At which order in the interaction does each density-matrix bound fail? BCl, (8e, 7o)

The bond length is set to 1.72 Å. H is the Coulomb Hamiltonian of 8 electrons in the 7 active orbitals of a ¹A₁ CASSCF/cc-pVDZ solution, with 7 inner orbitals (5 a₁, 1 b₁, 1 b₂) kept full. The orbitals listed are the canonical Hartree–Fock orbitals of this H. This finite model is defined by its integrals in double precision, and its lower bounds say nothing about the continuum.

Orbitals (C2v labels; main atomic weights):
1 (a₁): σ; Cl 3p 65%, B 2s 27%
2 (b₁), 3 (b₂): Cl 3pπ
4 (a₁): σ on B; B 2s 57%, B 2p 33%
5 (b₁), 6 (b₂): B 2pπ
7 (a₁): σ*; B 2p 40%, Cl 3p 22%, non-valence 18%

The determinant Φ with occupations |2222000⟩ lies at −484.1362 hartree. E is H's lowest singlet eigenvalue, in millihartree (mEh) from there, and −E will be called the correlation energy. Now let F be Φ's Fock operator and H(λ) = F + λ(H − F), with integrals again in double precision. E(λ) is its lowest singlet eigenvalue minus ⟨Φ|H(λ)|Φ⟩. How do the lower bounds on E(λ)/λ² depend on λ?

Energy bounds are rounded outwards (lower ones down, upper ones up). The gaps and percentages that follow come from the printed numbers.

⟨H⟩ is linear in the one- and two-electron density matrices (the moments), so its minimum under conditions that every state obeys is a lower bound, here certified in interval arithmetic. The minimizing moments are called the optimum. With annihilators a, occupations n = a†a and their total N, ⟨B†B⟩ ≥ 0 for any linear combination B of monomials aa (D), a†a† (Q) or a†a (G). For aaa (T1) or a†aa (T2), the three-electron terms cancel in ⟨B†B + BB†⟩ ≥ 0. The moments are spin-invariant, and obey the sum rules ⟨X(N − 8)⟩ = ⟨XS_z⟩ = 0 for X = 1 or a†a.

The orbital energies are −705, −518, −518, −379, 138, 138, 460 mEh. As λ → 0, E/λ² tends to the MP2 energy. In it, moving electrons i,j → a,b gives −c(x² + y² − xy)/Δ, with the repulsion integrals x = (i,a|j,b) and y = (i,b|j,a), the rise Δ in orbital energies, and c = 1, 2 or 4 orderings of the indices. The largest terms are:
4,4 → 5,5: (4,5|4,5) = 72, so −72²/1034 = −5.0
4,4 → 6,6: (4,6|4,6) = 72, so −72²/1034 = −5.0
1,1 → 7,7: (1,7|1,7) = 104, so −104²/2330 = −4.6
1,2 → 5,7: (1,5|2,7) = 4 and (1,7|2,5) = 43, so −4×(4² + 43² − 4×43)/1821 = −3.7
1,3 → 6,7: (1,6|3,7) = 4 and (1,7|3,6) = 43, so −4×(4² + 43² − 4×43)/1821 = −3.7
2,3 → 5,6: (2,5|3,6) = 29 and (2,6|3,5) = 4, so −4×(29² + 4² − 29×4)/1312 = −2.3
1,4 → 5,5: (1,5|4,5) = −37, so −2×37²/1360 = −2.0
From unrounded integrals, all terms add up to −37.47 (uncertified).

Bounds on E/λ², from above by the numerically exact full-CI state Ψ, with each gap as a share of that correlation energy. Pauli caps each spin orbital at one electron, and – was not solved.
λ | weight of Φ | upper | D+Pauli | DQ | DG | DQG | DQG+T1 | DQG+T1+T2
1/32 | 0.99997 | −37.814 | −26642 (70355%) | −135.7 (259%) | −44.21 (17%) | −38.813 (2.6%) | −38.118 (0.80%) | –
1/16 | 0.99989 | −38.174 | −13803 (36058%) | −135.6 (255%) | −44.64 (17%) | −39.190 (2.7%) | −38.483 (0.81%) | –
1/8 | 0.9996 | −38.9399 | −7327 (18716%) | −135.8 (249%) | −45.58 (17%) | −39.999 (2.7%) | −39.266 (0.84%) | −38.9403 (0.0010%)
1/4 | 0.9980 | −40.6647 | −4031 (9813%) | −137.2 (237%) | −47.75 (17%) | −41.867 (3.0%) | −41.054 (0.96%) | −40.6670 (0.0057%)
1/2 | 0.9898 | −45.0475 | −2404 (5237%) | −145.4 (223%) | −53.42 (19%) | −46.708 (3.7%) | −45.686 (1.4%) | −45.0619 (0.032%)
1 | 0.920 | −59.8155 | −1957 (3172%) | −212.4 (255%) | −73.95 (24%) | −64.57 (7.9%) | −61.87 (3.4%) | −59.9678 (0.25%)
2 | 0.142 | −138.65 | −1427 (929%) | −489 (253%) | −194.1 (40%) | −162.0 (17%) | −155.15 (12%) | −146.01 (5.3%)
−1/2 | 0.9946 | −33.7837 | −4465 (13116%) | −151.3 (348%) | −40.49 (20%) | −35.189 (4.2%) | −34.247 (1.4%) | −33.8066 (0.068%)
−1 | 0.954 | −36.958 | −2696 (7195%) | −228.7 (519%) | −54.21 (47%) | −46.34 (25%) | −44.33 (20%) | −37.505 (1.5%)
seconds at λ = 1 | – | – | 0.03 | 0.04 | 0.05 | 0.08 | 0.1 | 0.8

If a gap in E goes as λᵖ, then doubling λ multiplies the gap in E/λ² by 2ᵖ⁻².
conditions | λ | p
D+Pauli | 1/32 to 1/16 | 2 + log₂(13764.826/26604.186) = 1.0
DQ | 1/32 to 1/16 | 2 + log₂(97.426/97.886) = 2.0
DG | 1/32 to 1/16 | 2 + log₂(6.466/6.396) = 2.0
DQG | 1/32 to 1/16 | 2 + log₂(1.016/0.999) = 2.0
DQG+T1 | 1/32 to 1/16 | 2 + log₂(0.309/0.304) = 2.0
DQG+T1+T2 | 1/4 to 1/2 | 2 + log₂(0.0144/0.0023) = 4.6
To judge by these couplings: D+Pauli fails already at first order; DQ, DG, DQG and DQG+T1 get the second-order (MP2) term wrong; DQG+T1+T2 has an error that falls much faster than λ².

An eigenvalue is the least value of a condition's mean square over B with coefficients of norm 1. These are uncertified, like the moments below (– if above −10⁻⁵).
λ | 1/8 | 1/4 | 1/2 | 1 | 2 | −1/2 | −1
G at the DQ optimum | −0.0075 | −0.030 | −0.12 | −0.76 | −1.9 | −0.15 | −0.81
T1 at the DQG optimum | −0.00002 | −0.00010 | −0.00043 | −0.0056 | −0.096 | −0.00041 | −0.0033
T2 at the DQG optimum | −0.00003 | −0.00013 | −0.00067 | −0.0082 | −0.094 | −0.00049 | −0.013

At λ = 1/4, the DQ optimum violates G, for example on orbital 7 [σ*]. For B = a†₇↑a₇↓, B†B = (1−n₇↑)n₇↓ = n₇↓ − n₇↑n₇↓ has the mean 0.0002 in Ψ, but −0.0009 in that optimum.

At λ = 1/4, the DQG optimum violates T1, for example on orbitals 1 [σ], 4 [σ on B] and 5, 6 [B 2pπ]. Take B₁ = a₆↑a₅↑a₁↑ and B₂ = a₆↑a₅↑a₄↑ (braces are anticommutators).
rounded mean of | Ψ | DQG
{B₁†, B₁} = n₁↑n₅↑n₆↑ + (1−n₁↑)(1−n₅↑)(1−n₆↑) = 1 − n₁↑ − n₅↑ − n₆↑ + n₁↑n₅↑ + n₁↑n₆↑ + n₅↑n₆↑ | 0.00026 | 0.00026
{B₂†, B₂} = n₄↑n₅↑n₆↑ + (1−n₄↑)(1−n₅↑)(1−n₆↑) | 0.00012 | 0.00003
{B₁†, B₂} = [n₅↑n₆↑ − (1−n₅↑)(1−n₆↑)]a†₁↑a₄↑ = −(1 − n₅↑ − n₆↑)a†₁↑a₄↑ | 0.00013 | 0.00015
In the last column the cross term's size exceeds the Cauchy–Schwarz limit √(0.00026×0.00003) = 0.00009. For B = B₁ − 2B₂, ⟨B†B + BB†⟩ = 0.00026 + 4×0.00003 − 4×0.00015 = −0.00022, against 0.00022 in Ψ.

At λ = 1/4, the DQG optimum violates T2, for example on orbitals 1 [σ], 4 [σ on B] and 7 [σ*]. Take B₁ = a†₇↓a₇↑a₄↑ and B₂ = a†₇↓a₇↑a₁↑.
rounded mean of | Ψ | DQG
{B₁†, B₁} = n₄↑n₇↑(1−n₇↓) + (1−n₄↑)(1−n₇↑)n₇↓ = n₇↓ + n₄↑n₇↑ − n₄↑n₇↓ − n₇↑n₇↓ | 0.000137 | 0.000083
{B₂†, B₂} = n₁↑n₇↑(1−n₇↓) + (1−n₁↑)(1−n₇↑)n₇↓ | 0.000076 | 0.000060
{B₁†, B₂} = [n₇↑(1−n₇↓) − (1−n₇↑)n₇↓]a†₄↑a₁↑ = (n₇↑ − n₇↓)a†₄↑a₁↑ | −0.000101 | −0.000099
In the last column the cross term's size exceeds the Cauchy–Schwarz limit √(0.000083×0.000060) = 0.000071. For B = B₁ + B₂, ⟨B†B + BB†⟩ = 0.000083 + 0.000060 − 2×0.000099 = −0.000055, against 0.000011 in Ψ.

At λ = 2, the DQ optimum violates G, for example on orbitals 2, 3 [Cl 3pπ] and 5, 6 [B 2pπ]. Take B₁ = a†₂↑a₅↑ and B₂ = a†₃↓a₆↓.
rounded mean of | Ψ | DQ
B₁†B₁ = (1−n₂↑)n₅↑ = n₅↑ − n₂↑n₅↑ | 0.140 | 0.062
B₂†B₂ = (1−n₃↓)n₆↓ = n₆↓ − n₃↓n₆↓ | 0.140 | 0.062
B₁†B₂ = a†₅↑a₂↑a†₃↓a₆↓ = −a†₃↓a†₅↑a₆↓a₂↑ | 0.032 | −0.891
In the last column the cross term's size exceeds the Cauchy–Schwarz limit √(0.062×0.062) = 0.062. For B = B₁ + B₂, ⟨B†B⟩ = 0.062 + 0.062 − 2×0.891 = −1.658, against 0.344 in Ψ.

At λ = −1, the DG optimum violates Q, for example on orbitals 2 [Cl 3pπ] and 5 [B 2pπ]. Take B₁ = a†₂↑a†₂↓ and B₂ = a†₂↑a†₅↓.
rounded mean of | Ψ | DG
B₁†B₁ = (1−n₂↑)(1−n₂↓) = 1 − n₂↑ − n₂↓ + n₂↑n₂↓ | 0.0096 | 0.0315
B₂†B₂ = (1−n₂↑)(1−n₅↓) = 1 − n₂↑ − n₅↓ + n₂↑n₅↓ | 0.0096 | 0.0112
B₁†B₂ = −(1 − n₂↑)a†₅↓a₂↓ | −0.0088 | −0.0210
In the last column the cross term's size exceeds the Cauchy–Schwarz limit √(0.0315×0.0112) = 0.0188. For B = B₁ + 2B₂, ⟨B†B⟩ = 0.0315 + 4×0.0112 − 4×0.0210 = −0.0077, against 0.0128 in Ψ.

The DQ gap is 11 times the DG gap with repulsion (λ = 1), and 11 times it with attraction (λ = −1).